Quantum Max Cut on a polyhedron of 10 triangles and 3 quadrilaterals

On 10 qubits, hᵢⱼ = (1 − SWAPᵢⱼ)/2 projects on a singlet. Bound the top eigenvalue λ of Σ hᵢⱼ over the 21 edges 1–2, 1–3, 1–4, 2–3, 2–4, 2–8, 3–4, 3–7, 4–5, 5–6, 5–7, 5–8, 5–9, 6–7, 6–9, 6–10, 7–8, 7–10, 8–9, 8–10, 9–10.

Bounds are rounded outwards (lower ones down, upper ones up). Percentages come from the printed bounds, and the share of λ that the matching achieves is rounded down.

Any state's score bounds λ from below. A maximum cut, {1,2,5,7,9,10} | {3,4,6,8}, misses 1–2, 3–4, 5–7, 5–9, 7–10, 9–10, and scores 15/2 as a product state. Singlets on the matching 1–4, 2–8, 3–7, 5–9, 6–10 leave 1/4 on the other edges, and score 5 + 16/4 = 9.

From above, a star of d edges has Σh ≤ (d+1)/2, so the positive parts of 2⟨h⟩ − 1 form a fractional matching. Its dual, yᵢ + yⱼ ≥ 1 with y = 1/2 on every vertex, gives λ ≤ (21 + 5)/2 = 13.

Squares of Hermitian operators are nonnegative, and expand by h² = h and {hᵢⱼ, hᵢₖ} = (hᵢⱼ + hᵢₖ − hⱼₖ)/2. Images are under the 6 symmetries generated by (2 3)(6 9)(7 8) and (3 4)(5 7)(9 10).
  (5 − 3(h₁,₂ + h₁,₃ + h₁,₄))² = 25 − 12(h₁,₂ + h₁,₃ + h₁,₄) − 4.5(h₂,₃ + h₂,₄ + h₃,₄), weight 6
  (7 − 4h₁,₂ − 3(h₂,₃ + h₂,₄ + h₂,₈))² = 49 − 22h₁,₂ − 18(h₂,₃ + h₂,₄ + h₂,₈) − 6(h₁,₃ + h₁,₄ + h₁,₈) − 4.5(h₃,₄ + h₃,₈ + h₄,₈), weight 7, 3 images
  (10 − 4(h₂,₈ + h₈,₉ + h₈,₁₀) − 3(h₅,₈ + h₇,₈))² = 100 − 36(h₂,₈ + h₈,₉ + h₈,₁₀) − 28.5(h₅,₈ + h₇,₈) − 6(h₂,₅ + h₂,₇ + h₅,₉ + h₅,₁₀ + h₇,₉ + h₇,₁₀) − 8(h₂,₉ + h₂,₁₀ + h₉,₁₀) − 4.5h₅,₇, weight 5, 3 images
  (3 − 2(h₅,₆ + h₅,₉ + h₆,₉))² = 9 − 6(h₅,₆ + h₅,₉ + h₆,₉), weight 17, 3 images
  (3 − 2(h₆,₉ + h₆,₁₀ + h₉,₁₀))² = 9 − 6(h₆,₉ + h₆,₁₀ + h₉,₁₀), weight 28
The weighted sum is ≥ 0, with constant 6×25 + 3×7×49 + 3×5×100 + 3×17×9 + 28×9 = 3390. Dropping non-edges, each coefficient of −h should reach 310:
  1–2, 1–3, 1–4: 6×12 + 7×22 + 2×7×6 = 310
  2–3, 2–4, 3–4: 6×4.5 + 2×7×18 + 7×4.5 = 310.5
  2–8, 3–7, 4–5: 7×18 + 5×36 = 306, short by 4 each
  5–6, 5–9, 6–7, 7–10, 8–9, 8–10: 5×6 + 5×36 + 17×6 = 312
  5–7, 5–8, 7–8: 5×4.5 + 2×5×28.5 = 307.5, short by 2.5 each
  6–9, 6–10, 9–10: 5×8 + 17×6 + 28×6 = 310
Since h ≤ 1, λ ≤ (3390 + 19.5)/310 < 10.9984.

Diagonalization certifies 10.19337 ≤ λ ≤ 10.19338. Measured from the lower end, the stars are 28% off and these squares 7.9%. At level k of a hierarchy, a semidefinite program finds the best sum of squares of degree-k polynomials in Paulis or swaps:
  Pauli level 1 (12 moments): λ ≤ 13.4238, 32% off
  swap level 1 (132 moments): λ ≤ 10.4342, 2.4% off
  Pauli level 2 (132 moments, 0.1 s): λ ≤ 10.3274, 1.3% off
  swap level 1 plus products of two edges (648 moments, 1 s): λ ≤ 10.19338, <0.001% off

Uncertified ⟨h⟩ at swap level 1 (in brackets, one of several top eigenstates, symmetrized), for one edge of each symmetry class: 0.53 (0.48) on 1–2, 0.40 (0.44) on 2–3, 0.65 (0.59) on 2–8, 0.49 (0.47) on 5–6, 0.42 (0.45) on 5–7, 0.50 (0.50) on 6–9. The relaxation puts 12.005 on the 36 pairs within {2…10}, where a total spin ≥ 1/2 allows (9 − 1)(9 + 3)/8 = 12. That constraint alone gains almost nothing.

Total spin 5 scores 0. For each lower total spin S, the top eigenvalue, and its bound from swap level 1 with ⟨hS²⟩ = S(S+1)⟨h⟩ imposed:
  S = 4, irrep [9,1], dimension 10 − 1 = 9: 3.5; bound 3.549
  S = 3, irrep [8,2], dimension 45 − 10 = 35: 6.240; bound 6.449
  S = 2, irrep [7,3], dimension 120 − 45 = 75: 8.375; bound 8.564
  S = 1, irrep [6,4], dimension 210 − 120 = 90: 9.668; bound 9.873
  S = 0, irrep [5,5], dimension 252 − 210 = 42: 10.193; bound 10.428
Only S = 0 has a bound reaching λ.

By the printed squares alone, the matching achieves 9/10.9984 ≥ 81.8% of λ.